Weighted Anderson clusters for the spin-(½, 2) Heisenberg sawtooth chain

Each cell n ∈ ℤ has spins aₙ and bₙ of lengths ½ and 2 (ħ = 1), and

H = Σₙ [aₙ·bₙ + bₙ·aₙ₊₁ + 2 aₙ·aₙ₊₁].

Bound the ground-state energy per cell, e, by sharing each coupling among its copies in a finite cluster, equally and then optimally.

Gaps come from the printed, rounded bounds.

If the translates of K add up to H, then e is at least K's lowest level. All bounds are verified and rounded outwards. On the consecutive sites a₁, b₁, a₂, equal shares give

K = a₁·b₁ + b₁·a₂ + 2 a₁·a₂.

The sectors of K begin at −2.5 for total spin 1 (1 multiplet), −1.5 for 2 (2) and 2.5 for 3 (1). So e ≥ −2.5.

On the consecutive sites a₁, b₁, a₂, b₂, a₃ (written a₁…a₃), equal shares give

K = (1/2) (a₁·b₁ + a₂·b₂ + b₁·a₂ + b₂·a₃) + a₁·a₂ + a₂·a₃.

The lowest sectors of K begin at −1.949 for total spin ½ (6 multiplets), −2.131 for 3/2 (8), −2.3155 for 5/2 (8) and −1.716 for 7/2 (7). The lowest is a root of 32λ⁴ + 112λ³ + 76λ² − 32λ − 11. So e ≥ −2.316.

The lowest multiplet has ⟨a₁·b₁⟩ = −1.48 and ⟨a₂·b₂⟩ = −1.16; ⟨b₁·a₂⟩ = −1.16 and ⟨b₂·a₃⟩ = −1.48. To first order, moving part of a positive coupling to a copy with a higher mean raises the level. Optimizing and rounding gives

K = 0.2 a₁·b₁ + 0.8 a₂·b₂ + 0.8 b₁·a₂ + 0.2 b₂·a₃ + a₁·a₂ + a₂·a₃.

The lowest sectors of K begin at −1.751 for total spin 3/2, −2.126 for 5/2, −2.133 for 7/2 and −2.125 for 9/2. So e ≥ −2.133. This cluster's −2.128 in the table below uses the shares before rounding.

Matrix-product states of bond dimension χ give e ≤ −2.085 (χ = 2), −2.1074 (χ = 4) and −2.1085 (χ = 8 to 48). For 8 of the 12 clusters tried, picked by their results, the table has the lower bound with equal shares, that level's total spin, and the bound with optimized shares. A gap is the distance to −2.1085 as a fraction of |e| ≈ 2.1085.

cluster | spins | states | equal shares | total spin | gap | optimized | gap | time
a₁b₁a₂ | 3 | 20 | −2.5 | 1 | 19% | −2.5 | 19% | 0.01 s
a₁…b₂ | 4 | 100 | −2.230 | 3 | 5.8% | −2.228 | 5.7% | 0.01 s
a₁…a₃ | 5 | 200 | −2.316 | 5/2 | 9.8% | −2.128 | 0.92% | 0.03 s
a₁…b₃ | 6 | 1000 | −2.197 | 9/2 | 4.2% | −2.125 | 0.78% | 0.1 s
a₁…a₄ | 7 | 2000 | −2.247 | 4 | 6.6% | −2.1142 | 0.27% | 0.1 s
b₁…b₄ | 7 | 5000 | −2.195 | 13/2 | 4.1% | −2.124 | 0.74% | 0.6 s
a₁…b₄ | 8 | 10000 | −2.181 | 6 | 3.4% | −2.1138 | 0.25% | 2 s
a₁…a₅ | 9 | 20000 | −2.212 | 11/2 | 4.9% | −2.1117 | 0.15% | 3 s

So −2.1117 ≤ e ≤ −2.1085. The lower bound comes from the row a₁…a₅, by a separate certificate that is not printed. Optimized, a₁…a₃ already beats the −2.181 of eight spins with equal shares. The cluster b₁…b₄, which cuts a₁·b₁, a₁·a₂ on the left and b₄·a₅, a₄·a₅ on the right, leaves an optimized gap of 0.0155, which is 2.7 times the 0.0057 of a₁…a₄, which cuts b₀·a₁, a₀·a₁ on the left and a₄·b₄, a₄·a₅ on the right. On a₁…a₄ optimizing gains 0.1328. With the rest kept equal, reweighting aₙ·bₙ and bₙ·aₙ₊₁ alone recovers 85% of the unrounded gain; aₙ·aₙ₊₁ alone, under 0.1% (separate gains need not add up).

On a₁…a₅, the rounded shares below, listed from left to right, prove e ≥ −2.1150. This cluster's −2.1117 in the table above uses the shares before rounding. At the optimum, some state of the lowest level gives all copies of a term one mean. The means are uncertified.

term | copies' means at equal shares | new shares | common mean at the optimum | trial state
aₙ·bₙ | −1.48, −1.23, −1.20, −1.14 | 0.04, 0.31, 0.44, 0.21 | −1.191 | −1.197
bₙ·aₙ₊₁ | −1.14, −1.20, −1.23, −1.48 | 0.21, 0.43, 0.32, 0.04 | −1.192 | −1.197
aₙ·aₙ₊₁ | 0.16, 0.15, 0.15, 0.16 | 0.21, 0.79, 0.79, 0.21 | 0.136 | 0.143

Periodic rings have the uncertified energies per cell −2.1167 for 3 cells (below [−2.1117, −2.1085]) and −2.1088 for 4 (inside).

With coupling J on aₙ·aₙ₊₁, the cluster a₁…a₃ has these rounded best shares. The upper bounds use χ ≤ 16.

J | equal-share bound | shares of aₙ·bₙ | bₙ·aₙ₊₁ | aₙ·aₙ₊₁ | e ≥ | e ≤
0.5 | −2.603 | 0.05, 0.95 | 0.95, 0.05 | 0.25, 0.25 | −2.3818 | −2.3731
1 | −2.5 | 0.1, 0.9 | 0.9, 0.1 | 0.5, 0.5 | −2.2782 | −2.2767
3 | −2.200 | 0.35, 0.65 | 0.65, 0.35 | 1.5, 1.5 | −2.129 | −2.019
4 | −2.565 | 0.3, 0.7 | 0.7, 0.3 | 2, 2 | −2.473 | −2.171